Model of an ion on sidebands of two modes: lowest level of a sector

A doublet (σz = ±1, σ₊ = σ₋† = |↑⟩⟨↓|) couples to untruncated oscillators a and b. In units of a's quantum,
H = a†a + 1.5b†b + σz + 0.2(a²σ₊ + a†²σ₋) + 0.8(b†σ₊ + bσ₋).
Enclose the lowest energy E among the states that H connects to |1,0,↓⟩ (one quantum in a, none in b).

Bounds are rounded outwards (lower ones down, upper ones up). Gaps, misses and percentage errors come from the printed numbers.

a²σ₊ annihilates |1,0,↓⟩, and b†σ₊ and a†²σ₋ alternately generate |1,0,↓⟩, |1,1,↑⟩, |3,1,↓⟩, |3,2,↑⟩, |5,2,↓⟩, …. In this chain d(n) = ⟨n|H|n⟩ and β(n) = ⟨n−1|H|n⟩², counting sites from 0.
|2j+1,j,↓⟩: d(2j) = (2j+1) + 1.5j − 1 = 3.5j, β(2j) = 0.04(2j+1)(2j).
|2j+1,j+1,↑⟩: d(2j+1) = (2j+1) + 1.5(j+1) + 1 = 3.5j + 3.5, β(2j+1) = 0.64(j+1).
Thus d = 0, 3.5, 3.5, 7, 7, 10.5, 10.5, 14, … and β = 0, 0.64, 0.24, 1.28, 0.8, 1.92, 1.68, 2.56, ….

For any weight q > 0, a link can lower the energy by at most qψ(n)² + (β/q)ψ(n−1)², by a completed square. So H ≥ diag R, with R(n) = d(n) − q(n) − β(n+1)/q(n+1) and q(0) = 0. The weights q(2j) = 2j+1 and q(2j+1) = 3.2(j+1) give, for n ≥ 1,
R(2j) = 3.5j − (2j+1) − 0.2 = 1.5j − 1.2,
R(2j+1) = 3.5j + 3.5 − 3.2(j+1) − 0.04(2j+2) = 0.22j + 0.22.
So R = −0.2, 0.22, 0.3, 0.44, 1.8, … and E ≥ R(0) = −0.2.

Now keep sites 0 to 3 exact. Beyond site 3, R(n) ≥ R(5) = 0.66 ≥ x = −0.1775, so there the pivots of H − x, eliminated inwards by p(n) = d(n) − x − β(n+1)/p(n+1), are at least q(n). From q(4) = 5, rounding down:
p(3): 7.1775 − 0.8/5 → 7.0175
p(2): 3.6775 − 1.28/7.0175 → 3.495
p(1): 3.6775 − 0.24/3.495 → 3.6088
p(0): 0.1775 − 0.64/3.6088 → 0.0001
All are positive, so E ≥ −0.1775. The state ψ = (200, −44, 6, −1) has Σψ² = 41973 and Σdψ² = 6776 + 126 + 7 = 6909, and the links subtract 2(8800√0.64 + 264√0.24 + 6√1.28) ≥ 14352.2, so ⟨H⟩ ≤ (6909 − 14352.2)/41973 ≤ −0.1773.

The coupling lowers the level by S = d(0) − E ≈ 0.177. Each row is a separate certificate, whose pivots keep more digits than the worked ones.
last site kept | lower (pivots) | upper (chain cut there) | gap/S | time
1 | −0.1779 | −0.1741 | 0.021 | 3 ms
2 | −0.17737 | −0.17719 | 0.0010 | 3 ms
3 | −0.1773502 | −0.1773464 | 2.1e-5 | 3 ms
4 | −0.177349111 | −0.177349035 | 4.3e-7 | 4 ms

The bound −0.2 misses by 13% of S, of which 89% is ⟨R⟩ − R(0) and 11% the dropped squares. Uncertified, ⟨a†a⟩ ≈ 1.00, ⟨b†b⟩ ≈ 0.0478 and ⟨σz⟩ ≈ −0.906.

Second-order perturbation theory about site 0 gives 0 − 0.64/3.5 ≈ −0.18286, which is too low by 3.1% of S. Fourth order adds (0.64/3.5²)(0.64/3.5 − 0.24/3.5) ≈ 0.00597, and the sum, −0.17689, is too high by 0.26% of S.

With the couplings scaled by λ, new round weights, and the miss and S taken from each row's upper bound:
λ | bound from the least R | E | its miss/S
0.25 | −0.01250 | [−0.01141, −0.01140] | 9.6%
0.5 | −0.05000 | [−0.04535, −0.04534] | 10%
1.5 | −0.4500 | [−0.3860, −0.3859] | 17%
2 | −1.024 | [−0.660, −0.659] | 55%
3 | −2.304 | [−1.368, −1.367] | 69%